Sturm sequences for nine bosons that pair into molecules

Atoms a and molecules b are bosons with a†a + 2b†b = 9, and H = Ub†²b² + δb†b + g(b†a² + h.c.). Enclose the two lowest levels E₀ and E₁ for
  (a) U = 2, δ = −6, g = 1
  (b) U = −2, δ = −1, g = 3
  (c) U = −2, δ = 1, g = 3
  (d) U = 2, δ = −3, g = 2

Bounds are rounded outwards (lower ones down, upper ones up), and square roots are rounded up. Percentages come from the rounded numbers as printed, and are rounded up.

(a) In the states with k molecules, for k = 0 to 4, H is tridiagonal, and the squared element from k to k + 1 is cₖ = g²(k + 1)(9 − 2k)(8 − 2k). The diagonal is d = (0, −6, −8, −6, 0), and c = (72, 84, 60, 24). With √c ≤ (8.5, 9.2, 7.8, 4.9), Gershgorin gives E₀ ≥ −25. Gaussian elimination writes H − E as a sum of squares, weighted by the pivots q₀ = d₀ − E and qₖ₊₁ = dₖ₊₁ − E − cₖ/qₖ. By Sylvester's law of inertia, as many are negative as there are levels below E. They are exact fractions, shown rounded:
E | pivots (rounded) | levels below E
−20.4 | 20.40, 10.87, 4.67, 1.56, 5.01 | 0
−20.3 | 20.30, 10.75, 4.49, 0.93, −5.45 | 1
−10.3 | 10.30, −2.69, 33.52, 2.51, 0.74 | 1
−10.2 | 10.20, −2.86, 31.58, 2.30, −0.23 | 2
So −20.4 < E₀ < −20.3 and −10.3 < E₁ < −10.2. E₁ − E₀ is 10.1 to within 1.0%.

(b) The diagonal is d = (0, −1, −6, −15, −28), and c = (648, 756, 540, 216). With √c ≤ (25.5, 27.5, 23.3, 14.7), Gershgorin gives E₀ ≥ −56.8.
E | pivots (rounded) | levels below E
−49.5 | 49.50, 35.41, 22.15, 10.12, 0.16 | 0
−49.4 | 49.40, 35.28, 21.97, 9.82, −0.59 | 1
−33.8 | 33.80, 13.63, −27.67, 38.31, 0.16 | 1
−33.7 | 33.70, 13.47, −28.42, 37.70, −0.03 | 2
So −49.5 < E₀ < −49.4 and −33.8 < E₁ < −33.7. E₁ − E₀ is 15.7 to within 0.7%.

(c) The diagonal is d = (0, 1, −2, −9, −20), and c = (648, 756, 540, 216). With √c ≤ (25.5, 27.5, 23.3, 14.7), Gershgorin gives E₀ ≥ −52.8.
E | pivots (rounded) | levels below E
−45.3 | 45.30, 32.00, 19.67, 8.85, 0.89 | 0
−45.2 | 45.20, 31.86, 19.47, 8.47, −0.30 | 1
−28.5 | 28.50, 6.76, −85.28, 25.83, 0.14 | 1
−28.4 | 28.40, 6.58, −88.44, 25.51, −0.07 | 2
So −45.3 < E₀ < −45.2 and −28.5 < E₁ < −28.4. E₁ − E₀ is 16.8 to within 0.6%.

(d) The diagonal is d = (0, −3, −2, 3, 12), and c = (288, 336, 240, 96). With √c ≤ (17, 18.4, 15.5, 9.8), Gershgorin gives E₀ ≥ −38.4.
E | pivots (rounded) | levels below E
−29.7 | 29.70, 17.00, 7.94, 2.47, 2.81 | 0
−29.6 | 29.60, 16.87, 7.68, 1.36, −28.81 | 1
−10.6 | 10.60, −19.57, 25.77, 4.29, 0.20 | 1
−10.5 | 10.50, −19.93, 25.36, 4.04, −1.28 | 2
So −29.7 < E₀ < −29.6 and −10.6 < E₁ < −10.5. E₁ − E₀ is 19.1 to within 0.6%.